Classical spins with Kitaev, off-diagonal and Dzyaloshinskii–Moriya terms on the checkerboard lattice, with J₁, K₁, Γ₁, D₁ and J₂

The infinite checkerboard lattice consists of the integer points (x, y) with x + y odd, with metric R² = x² + y². Only symmetries that also keep the grid of points with x and y both even count. Each site has a classical unit vector S in three dimensions, and each pair of class 1 has the energy J₁ S·S′ + K₁ S_γS′_γ − Γ₁ n_αn_β(S_αS′_β + S_βS′_α) + D₁ n·(S×S′) and each pair of class 2 has the energy J₂ S·S′. For the separation (x, y) from S to S′, n is the shortest integer vector along (x, y, 0), γ is the axis on which n vanishes, and α, β are the axes on which n is not zero.

class | R² | example | pairs per site
1 | 2 | (1,0) to (0,1) | 2
2 | 4 | (−1,0) to (1,0) | 1

Bound the ground-state energy per site, E₀, for (J₁, K₁, Γ₁, D₁, J₂) = (−3, −2, 5, −1, −3), (1, −3, 5, −2, −1), (−1, 4, 1, −5, 1) and (6, −1, −4, 3, 1).

Decimal bounds, including those on singular values, are rounded outwards (lower ones down, upper ones up). Gaps come from the printed bounds.

The Luttinger–Tisza method relaxes |S| = 1 on every site to ⟨|S|²⟩ = 1 on average. The energy is then a quadratic form in Fourier modes, so E₀ ≥ min λ(k), where λ is the lowest eigenvalue of Λ = ½ Σ M e^(ik·r), summed over the separations r from one sublattice to another, with M the matrix of a bond S·MS′. Here k·r = ux + vy, and the sublattices are those of (0,1) and (1,0). The nonzero upper entries are
Λ(1x,1x) = Λ(1y,1y) = Λ(1z,1z) = J₂ cos 2v
Λ(1x,2x) = Λ(1y,2y) = 2J₁ cos u cos v
Λ(1x,2y) = Λ(1y,2x) = 2Γ₁ sin u sin v
Λ(1x,2z) = −2D₁ i cos u sin v
Λ(1y,2z) = 2D₁ i sin u cos v
Λ(1z,2x) = 2D₁ i cos u sin v
Λ(1z,2y) = −2D₁ i sin u cos v
Λ(1z,2z) = 2J₁ cos u cos v + 2K₁ cos u cos v
Λ(2x,2x) = Λ(2y,2y) = Λ(2z,2z) = J₂ cos 2u

Symmetric points of the zone, with some exact eigenvalues, are:
k₁ = (0°, 0°): J₂ − 2J₁ − 2K₁, J₂ − 2J₁ (×2), 2J₁ + J₂ (×2), 2J₁ + 2K₁ + J₂
k₂ = (90°, 0°): −J₂, J₂, and four more
k₃ = (90°, 90°): −2Γ₁ − J₂ (×2), −J₂ (×2), 2Γ₁ − J₂ (×2)

For (−3, −2, 5, −1, −3), the largest singular value of M is 8 in class 1 and 3 in class 2, so term by term E₀ ≥ −2·8 − 3 = −19.
In floating point, λ = −13, −3.6056, −7 at the symmetric points. The least found is −13, at k₁. A grid of N steps along each reciprocal period misses at most B(2π/N)²/8, where B sums bounds on Λ's second derivatives in those phases. With B = 15, the grids N = 8, 64, 8192 (refined only where needed, in interval arithmetic) each have the least λ = −13, and so prove E₀ ≥ −14.2, −13.019, −13.0001, in 0.2 s.
Parallel spins along (0,0,−1) have energies per site, coupling by coupling, of (−6, −4, 0, 0, −3) and E = −13. So −13.0001 ≤ E₀ ≤ −13. Relative to the size of the upper bound, the gaps were 46% (terms) and 0.00077% (Luttinger–Tisza, all from the grid and rounding).

For (1, −3, 5, −2, −1), the largest singular value of M is at most 7.465 in class 1 and 1 in class 2, so term by term E₀ ≥ −2·7.465 − 1 ≥ −15.93.
Here λ = −5, −4.1231, −9 at the symmetric points. The least found is −9, at k₃. With B = 10, the grids N = 8, 64, 8192 each have the least λ = −9, and so prove E₀ ≥ −9.78, −9.013, −9.0001.
Coplanar spins with periods (2,2), (2,−2), pointing along [0,−1,0] at (1,0); [1,0,0] at (0,1); [0,1,0] at (3,0); [−1,0,0] at (2,1), have energies (0, 0, −10, 0, 1) and E = −9. So −9.0001 ≤ E₀ ≤ −9. The gaps were 77% (terms) and 0.0011% (Luttinger–Tisza, all from the grid and rounding).

For (−1, 4, 1, −5, 1), the largest singular value of M is at most 8.729 in class 1 and 1 in class 2, so term by term E₀ ≥ −2·8.729 − 1 ≥ −18.46.
Here λ = −5, −10.0499, −3 at the symmetric points. The least found is −10.2365, at k = (79.3°, 0°). With B = 15, the grids N = 8, 64, 8192 have the least λ = −10.0499, −10.2361, −10.2365, and so prove E₀ ≥ −11.21, −10.255, −10.2366. The eigenvector there would need |S|² = (0.91, 1.09) on the sublattices.
Coplanar spins, optimized in the 18-site cell with periods (2,0), (0,18) (directions not listed), have energies (0.34687, −0.71839, 0, −9.83616, 0.03022) and E ≤ −10.1774. So −10.2366 ≤ E₀ ≤ −10.1774. The gaps were 81% (terms) and 0.58% (Luttinger–Tisza).

For (6, −1, −4, 3, 1), the largest singular value of M is 10 in class 1 and 1 in class 2, so term by term E₀ ≥ −2·10 − 1 = −21.
Here λ = −11, −6.0828, −9 at the symmetric points. The least found is −12.8310, at k = (32.1°, 32.1°). With B = 15, the grids N = 8, 64, 8192 have the least λ = −12.5952, −12.8275, −12.83099, and so prove E₀ ≥ −13.76, −12.846, −12.8310. The eigenvector there is elliptical, with axis ratio 0.63 on the first sublattice.
Coplanar spins, optimized in the 12-site cell with periods (2,2), (6,−6) (directions not listed), have energies (−8.8080, 0.4829, −1.4840, −3.3790, 0.4680) and E ≤ −12.7201. So −12.8310 ≤ E₀ ≤ −12.7201. The gaps were 65% (terms) and 0.87% (Luttinger–Tisza).